An organic radical with 10 nuclei, in a field

An electron spin 1/2 has H = 30 Sᶻ + Σ A S·I (model values, MHz) with 2 × ¹⁹F (I = 1/2, A = 5), 2 × ¹H (I = 1/2, A = 4), 3 × ¹H (I = 1/2, A = 3), 2 × ²H (I = 1, A = −6) and 1 × ¹⁴N (I = 1, A = −40). Bound the lowest energy E at M = Sᶻ + Σ Iᶻ = −4, 0 and 3.

Bounds are rounded outwards (lower ones down, upper ones up), and the pieces' minima and the coefficients in Hψ/ψ are rounded down. Gains and percentages come from the printed bounds.

A star of bonds has no sign problem, so by Perron–Frobenius each group's total spin K is maximal in the lowest state, K = (1, 1, 3/2, 2, 1). Give each a piece A S·K + βSᶻ − μm, with m = Sᶻ + Kᶻ. These sum to H − μM if Σβ = 30 + 4μ, and then E ≥ μM + the sum of their minima. Their lower Breit–Rabi levels are −A/4 − μm − ½√(A²(K+½)² + 2Aβm + β²), or AK/2 ± β/2 − μm in the stretched states m = ±(K+½). With μ = 0, β = (12, 10, 8, 0, 0) gives E ≥ −9.317 − 7.634 − 6.833 − 6.000 − 20.000 = −49.784 at every M.

Barta's bound is E ≥ min Hψ/ψ for any ψ > 0, with the off-diagonal elements made negative. View a group as 2K qubits with n up, and take ψ = Π zⁿ. To the diagonal energy, flip-flops add −Σ|A|z(2K − n)/2 with the electron up, and −Σ|A|n/(2z) with it down.

M = −4. The basis state Sᶻ = −1/2, Kᶻ = (1, 0, −3/2, −2, −1) gives E ≤ −(30 + 5×1 − 3×3/2 + 6×2 + 40×1)/2 = −41.25. With μ = −2.3 the minima are:
  A = 5, β = 13.3, at m = −1/2: −1.25 − 1.15 − ½√(7.5² − 66.5 + 13.3²) ≥ −8.855
  A = 4, β = 10.8, at m = −1/2: −1 − 1.15 − ½√(6² − 43.2 + 10.8²) ≥ −7.381
  A = 3, β = 10.6, at m = −1: −0.75 − 2.3 − ½√(6² − 63.6 + 10.6²) ≥ −7.654
  A = −6, β = −7.5, at m = −5/2 (stretched): −6 + 3.75 − 5.75 ≥ −8.000
  A = −40, β = −6.4, at m = −3/2 (stretched): −20 + 3.2 − 3.45 ≥ −20.250
So E ≥ −8.855 − 7.381 − 7.654 − 8.000 − 20.250 + 9.2 = −42.94. With z = (3.7, 2.1, 1, 0.51, 0.93), Hψ/ψ is at least:
  electron up, Σn = 2: −40.47 + 11.75n₁ + 6.2n₂ + 3n₃ − 1.47n₄ − 1.4n₅, least at (0, 0, 0, 2, 0): −43.41
  electron down, Σn = 3: −34.25 − 3.176n₁ − 2.953n₂ − 3n₃ − 2.883n₄ − 1.506n₅, least at (2, 0, 1, 0, 0): −43.602
So E ≥ −43.602 by Barta. Diagonalizing 47 states certifies [−42.1110, −42.1109], with ⟨Kᶻ⟩ ≈ (0.63, −0.02, −1.22, −1.96, −0.95).

M = 0. The basis state Sᶻ = −1/2, Kᶻ = (1, 1, 3/2, −2, −1) gives E ≤ −(30 + 5×1 + 4×1 + 3×3/2 + 6×2 + 40×1)/2 = −47.75. With μ = −1.14 the minima are:
  A = 5, β = 13.3, at m = 1/2: −1.25 + 0.57 − ½√(7.5² + 66.5 + 13.3²) ≥ −9.336
  A = 4, β = 10.6, at m = 1/2: −1 + 0.57 − ½√(6² + 42.4 + 10.6²) ≥ −7.336
  A = 3, β = 9.24, at m = 1: −0.75 + 1.14 − ½√(6² + 55.44 + 9.24²) ≥ −6.259
  A = −6, β = −4.4, at m = −5/2 (stretched): −6 + 2.2 − 2.85 ≥ −6.650
  A = −40, β = −3.3, at m = −1/2: 10 − 0.57 − ½√(60² − 132 + 3.3²) ≥ −20.062
So E ≥ −9.336 − 7.336 − 6.259 − 6.650 − 20.062 = −49.643. With z = (2.6, 2.6, 2.6, 1, 1), Hψ/ψ is at least:
  electron up, Σn = 6: −52.85 + 9n₁ + 7.2n₂ + 5.4n₃, least at (0, 0, 0, 4, 2): −52.85
  electron down, Σn = 7: −34.25 − 3.462n₁ − 2.77n₂ − 2.077n₃, least at (2, 2, 3, 0, 0): −52.945
So E ≥ −52.945 by Barta. Diagonalizing 176 states certifies [−48.30366, −48.30365], with ⟨Kᶻ⟩ ≈ (0.98, 0.98, 1.48, −1.98, −0.98).

M = 3. The basis state Sᶻ = −1/2, Kᶻ = (1, 1, 3/2, 1, −1) gives E ≤ −(30 + 5×1 + 4×1 + 3×3/2 − 6×1 + 40×1)/2 = −38.75. With μ = 3 the minima are:
  A = 5, β = 5, at m = 1/2: −1.25 − 1.5 − ½√(7.5² + 25 + 5²) ≥ −7.904
  A = 4, β = 4, at m = 1/2: −1 − 1.5 − ½√(6² + 16 + 4²) ≥ −6.624
  A = 3, β = 3, at m = 1: −0.75 − 3 − ½√(6² + 18 + 3²) ≥ −7.719
  A = −6, β = 20, at m = 1/2: 1.5 − 1.5 − ½√(15² − 120 + 20²) ≥ −11.237
  A = −40, β = 10, at m = −1/2: 10 + 1.5 − ½√(60² + 400 + 10²) ≥ −20.516
So E ≥ −7.904 − 6.624 − 7.719 − 11.237 − 20.516 + 9 = −45. With z = (3, 4, 5.67, 4.34, 1.13), Hψ/ψ is at least:
  electron up, Σn = 9: −119.545 + 10n₁ + 10n₂ + 10.005n₃ + 10.02n₄ + 2.6n₅, least at (2, 2, 3, 0, 2): −44.33
  electron down, Σn = 10: −34.25 − 3.334n₁ − 2.5n₂ − 1.765n₃ + 2.308n₄ + 2.3n₅, least at (2, 2, 3, 1, 2): −44.305
So E ≥ −44.33 by Barta. Diagonalizing 86 states certifies [−41.131, −41.130], with ⟨Kᶻ⟩ ≈ (0.96, 0.97, 1.47, 0.87, −0.84).

Each bound's distance from the upper end of E's enclosure, relative to that end's gain below the basis state. The last two bounds optimize a log ψ that is quadratic in the n's:
M | gain | pieces | Barta | quadratic, lower | quadratic, upper
−4 | 0.8609 | 96.3% | 173% | −42.176 (7.6%) | −42.1091 (0.21%)
0 | 0.55365 | 242% | 838% | −48.3064 (0.50%) | −48.30347 (0.033%)
3 | 2.38 | 163% | 134% | −41.53 (17%) | −41.101 (1.2%)